The vertical singlet–triplet gap of [CH₂CHCHCHCHCHCHOH]⁺, by partitioning

C₇H₉O⁺ is the planar all-trans zigzag CH₂–CH–CH–CH–CH–CH–CH–OH, numbered 1 to 8 in that order. Its chain bonds lie in the yz plane at ±30° to +y, with the even atoms towards +z, and all its angles are 120°, with the zigzag continued by the H on O8. It has C1–C2 = 1.36, C2–C3 = 1.43, C3–C4 = 1.39, C4–C5 = 1.41, C5–C6 = 1.40, C6–C7 = 1.38, C7–O8 = 1.30, C–H = 1.09 and O–H = 0.97 Å. Ĥ is the Coulomb Hamiltonian of 8 π electrons (50 more are frozen) in 8 orbitals: π₁² π₂² π₃² π₄² of Hartree–Fock (RHF) in cc-pVDZ, and the 4 virtual π combinations closest to the STO-3G space. Its rounded integrals define a finite-basis problem, not the continuum one. Energies are in mEh, with totals counted from E(RHF) = −344.925 Eh. The Fock levels are π₁ −772 (73% on O8), π₂ −634 (28% on C4), π₃ −563 (28% on C2), π₄ −462 (28% on C4), π₅ −88 (31% on C5), π₆ 63 (24% on C7), π₇ 176 (24% on C6) and π₈ 246. Percentages are uncertified weights of orbitals on atoms and, below, of vectors in excitations i → a of the RHF determinant (only the largest are listed). The active orbitals are then relaxed to minimize the mean energy of the two states below (CASSCF), and keep their names.

Bound G = E(triplet) − E(singlet) between the lowest states of each spin in these orbitals (labels in Cs), from growing sets of perturbatively selected configurations. Bounds are rounded outwards. Widths are taken from the printed bounds; other table entries, intermediate steps and diagnostics use unrounded values.

As an exception, the bounds on G come from the printed bounds on the two energies. The Ritz bound U is rounded up.

Each set starts from the heaviest configuration in its spin's lowest state, as found by an untimed diagonalization. The kept configurations give a Ritz bound U, with residual r. Replacing Ĥ's block among the others by anything smaller gives a lower bound, as a small Schur complement. Two choices are a flat floor q, and a scaled diagonal U + κ(D − U), with D each configuration's mean energy. The best q and κ are found from that whole block, and proved by Cholesky factorizations. For small r, the scaled bound is usually about U − e₂/κ, where e₂ = Σr²/(D − U) is the second-order correction.

The singlet (1764 ¹A′ states) starts from RHF's occupations. Its largest second-order terms are 6.77 (π₄² → π₅²), 5.26 (π₄² → π₆²) and 4.94 (π₃ π₄ → π₅ π₆). With a residual norm of 233.65 and q = 68, the flat bound is 35.25 − √(32.75² + 233.65²) ≈ −200.7.
kept | ms | U | ‖r‖ | q | flat bound | e₂ | κ | scaled bound | state that limits κ
1 | 1600 | 2.5 | 234 | 68 | −200.7 | 66.9 | 0.18 | −165.4 | 53% π₄ → π₅
6 | 1600 | −17.1 | 209 | 70 | −191.4 | 45.8 | 0.23 | −144.6 | 66% π₄ → π₅
29 | 1500 | −50.9 | 141 | 82 | −169.8 | 17.5 | 0.32 | −106.6 | 61% π₄ → π₅
108 | 1400 | −68.7 | 88.0 | 262 | −100.3 | 5.14 | 0.47 | −81.8 | 11% π₁ → π₅
313 | 1500 | −73.6 | 47.1 | 446 | −79.3 | 1.18 | 0.50 | −76.5 | 2.3% π₁ π₃ π₄² → π₅² π₇²
795 | 2900 | −74.95 | 22.1 | 468 | −76.22 | 0.214 | 0.59 | −75.36 | 3.0% π₁² π₃ → π₆ π₈²
With 313 kept, the scaled bound is 1.3 under the uncertified −75.211, and the flat one 4.1. Plain U − e₂ is no bound: with 1 kept it gives −64.4, above that −75.211.

The triplet (2352 ³A′ states) starts from π₄ → π₅. Left outside is a state that is 57% π₃ → π₅, too low for a useful κ. With a residual norm of 224.13 and q = 71, the flat bound is 81.31 − √(10.31² + 224.13²) ≈ −143.1.
kept | ms | U | ‖r‖ | q | flat bound | e₂ | κ | scaled bound | state that limits κ
1 | 2300 | 91.7 | 224 | 71 | −143.1 | – | – | – | 57% π₃ → π₅
7 | 3500 | 73.9 | 209 | 197 | −85.0 | 57.1 | 0.25 | −60.1 | 18% π₂ → π₆
35 | 3900 | 46.9 | 174 | 224 | −84.2 | 31.7 | 0.35 | −37.5 | 22% π₂ π₄ → π₅²
131 | 3900 | 17.1 | 99.8 | 341 | −22.6 | 8.07 | 0.43 | −5.5 | 14% π₁ π₄ → π₅²
400 | 3900 | 9.8 | 61.8 | 549 | 0.5 | 2.39 | 0.50 | 4.0 | 1.3% π₁ π₂ π₃ π₄ → π₅ π₆ π₇ π₈
1058 | 5900 | 7.19 | 26.8 | 793 | 6.12 | 0.356 | 0.58 | 6.50 | 2.4% π₁ π₂ π₃² → π₅² π₇²
With 400 kept, the scaled bound is 2.8 under the uncertified 6.759, and the flat one 6.3. Plain U − e₂ is no bound: with 7 kept it gives 16.8, above that 6.759. Ignoring the signs outside the kept 400, as Gershgorin's discs do, would cut κ from 0.50 to −1.42.

Row by row, with the better lower bound, G lies in [−145.6, 257.1], [−43.0, 218.5], [13.4, 153.5], [63.2, 98.9], [77.6, 86.3] and [81.45, 82.55]. The last is [2.216, 2.247] eV, with a width of 1.3% of the uncertified |G| = 81.97 mEh. In this space the singlet is lower, as row 3 is the first to show.

Varying C1–C2, with new orbitals and about 45% kept:
C1–C2 | singlet | energy | triplet | energy | G
1.20 Å | ¹A′, 90% RHF's occupations | [−40.02, −39.71] | ³A′, 85% π₄ → π₅ | [51.27, 51.81] | [90.98, 91.83]
1.36 Å | ¹A′, 88% RHF's occupations | [−75.36, −74.95] | ³A′, 82% π₄ → π₅ | [6.50, 7.19] | [81.45, 82.55]
1.50 Å | ¹A′, 85% RHF's occupations | [−58.47, −57.97] | ³A′, 76% π₄ → π₅ | [8.90, 9.69] | [66.87, 68.16]
1.60 Å | ¹A′, 83% RHF's occupations | [−33.82, −33.29] | ³A′, 73% π₄ → π₅ | [21.88, 22.80] | [55.17, 56.62]

So G falls at each step from 1.20 Å to 1.60 Å.